Density-matrix conditions for an acyclic C₁₁H₁₃ cation in the Hubbard model

The neutral parent is C₁₁H₁₃, with the SMILES [CH2]C=C(C=C)C([CH2])=CC([CH2])=C. Its 11 carbons, numbered in that order, have one π orbital each, and the 10 bonds are 1–2–3–4–5, 6–7, 8–9–10, 3–6, 6–8 and 9–11. The Hamiltonian is H = −t Σ hᵢⱼ + U Σ nᵢ↑nᵢ↓, where hᵢⱼ = Σσ (c†ᵢσ cⱼσ + h.c.) hops along a bond. Here t = 1 and U = 4, so energies are in units of t.

We bound E₀, the lowest energy of this finite lattice model with 10 π electrons and any spin, by minimizing ⟨H⟩ under conditions that every two-electron density matrix obeys. The dual solutions are verified in interval arithmetic.

Bounds are rounded outwards (lower ones down, upper ones up). Gaps, gains and their percentages come from the printed numbers.

The Hückel levels are ±2.175, ±1.732, ±1.126, ±1 and 0 (three times), so 10 free electrons leave an open shell, with two in the three orbitals at 0. The best determinant found, with Sᶻ = 1, gives E₀ ≤ −5.470 and a Lanczos vector of spin 1 over 213,444 determinants gives E₀ ≤ −6.738, a correlation energy of 1.268.

Averaged over spin rotations and the four permutations of the atoms that preserve H, the one- and two-electron density matrices have 1645 distinct entries, which fix ⟨H⟩ and are tied by ⟨Σnᵢ⟩ = 10 and ⟨c†c(Σnᵢ − 10)⟩ = 0. Condition D asks for ⟨A†A⟩ ≥ 0 for every combination A of products cc, which gives blocks of 66 singlet and 55 triplet pairs. Alone, it lets all 45 electron pairs take the ground state of two electrons with the one-body terms divided by 9. That energy is at least −0.4379 for a singlet and −0.4342 for a triplet, so E₀ ≥ 45×(−0.4379) = −19.7055. This puts 7.70 electrons in one orbital.

Q does the same for c†c†, and G for c†c less a constant, with 121 charge and 121 spin operators. T1 and T2 ask for ⟨A†A + AA†⟩ ≥ 0 with A made of ccc or of c†cc, in which three-electron terms cancel. Here their terms lie on at most two atoms or on one of the 12 connected triples. Symmetry splits the blocks further.

conditions | largest block | seconds | E₀ ≥ | gap/correlation energy
DQ | 40 | 2.4 | −9.539 | 221%
DG | 69 | 6.6 | −7.537 | 63%
DQG | 69 | 7.6 | −7.401 | 52%
DQG + T1 | 77 | 9.7 | −7.197 | 36%
DQG + T2 terms within a bond | 69 | 7.8 | −7.396 | 52%
DQG + T2 terms on any two atoms | 191 | 13 | −7.185 | 35%
DQG + T1 + T2 | 239 | 21 | −7.022 | 22%

The optima found violate the missing conditions by these lowest eigenvalues, for A with a unit vector of coefficients over distinct products of spin orbitals.

optimum | Q (singlet, triplet) | G (charge, spin) | T1 (spin ½, 3/2) | T2 (spin ½, 3/2)
D | −3.8, −3.8 | −15, −31 | −3.0, −2.1 | −16, −16
DQ | imposed | −0.52, −0.58 | −0.11, −0.058 | −0.60, −0.59
DG | −0.057, −0.012 | imposed | −0.057, −0.031 | −0.076, −0.034
DQG | imposed | imposed | −0.049, −0.022 | −0.057, −0.031
DQG + T1 | imposed | imposed | imposed | −0.028, −0.027

A most violated T2 operator at the DQG optimum has 0.1%, 70.7% and 29.2% of its weight on one, two and three atoms. Of the 0.379 that T1 and T2 gain together, T1 alone brings 54% and T2 within bonds 1%. Taking one block out of DQG lowers its unrounded bound by 0.414 for D's singlets, 0.339 for G's spin block, 0.136 for Q's singlets, 0.079 for G's charge block and 0.011 for D's triplets, and by under 0.001 for Q's triplets. Some of the uncertified optimal moments compare with the symmetry-averaged trial state's as follows.

moment | DQ | DQG | all five | trial state
⟨n₁⟩ | 0.912 | 0.924 | 0.918 | 0.887
⟨n₂⟩ | 0.910 | 0.920 | 0.919 | 0.894
⟨n₃⟩ | 0.882 | 0.859 | 0.837 | 0.742
⟨n₆⟩ | 0.911 | 0.896 | 0.888 | 0.892
⟨n₇⟩ | 0.910 | 0.917 | 0.914 | 0.932
⟨n₁↑n₁↓⟩ | 0.020 | 0.042 | 0.050 | 0.050
⟨n₂↑n₂↓⟩ | 0.032 | 0.071 | 0.083 | 0.083
⟨n₃↑n₃↓⟩ | 0.015 | 0.058 | 0.075 | 0.067
⟨n₆↑n₆↓⟩ | 0.033 | 0.079 | 0.094 | 0.102
⟨n₇↑n₇↓⟩ | 0.015 | 0.029 | 0.035 | 0.040
⟨h₁₂⟩ | 1.436 | 1.206 | 1.239 | 1.305
⟨h₂₃⟩ | 0.894 | 0.882 | 0.881 | 0.856
⟨h₃₆⟩ | 0.757 | 0.809 | 0.875 | 0.891
⟨h₆₇⟩ | 1.179 | 1.018 | 0.992 | 0.958
⟨h₆₈⟩ | 0.951 | 0.909 | 0.947 | 0.893
⟨S₁·S₂⟩ | −1.070 | −0.468 | −0.448 | −0.459
⟨S₂·S₃⟩ | −0.445 | −0.215 | −0.184 | −0.123
⟨S₃·S₆⟩ | −0.311 | −0.150 | −0.155 | −0.128
⟨S₆·S₇⟩ | −0.794 | −0.346 | −0.291 | −0.269
natural occupation 4 | 1.874 | 1.689 | 1.708 | 1.685
natural occupation 5 | 0.841 | 0.867 | 0.929 | 1.000
natural occupation 6 | 0.727 | 0.771 | 0.781 | 0.996
natural occupation 7 | 0.436 | 0.568 | 0.481 | 0.302

As U varies, the first three rungs give these lower bounds.

U | best determinant | trial spin | E₀ ≤ | DQ | DG | DQG | last gap/correlation energy
−4 | −24.343 | 0 | −25.573 | −180.860 | −26.100 | −26.003 | 35%
1 | −10.052 | 1 | −10.216 | −10.845 | −10.319 | −10.291 | 46%
2 | −8.149 | 1 | −8.747 | −10.226 | −9.058 | −9.001 | 42%
4 | −5.470 | 1 | −6.738 | −9.539 | −7.537 | −7.401 | 52%
8 | −3.497 | 1 | −4.823 | −8.917 | −6.358 | −6.049 | 92%
16 | −2.611 | 1 | −3.559 | −8.468 | −5.749 | −5.268 | 180%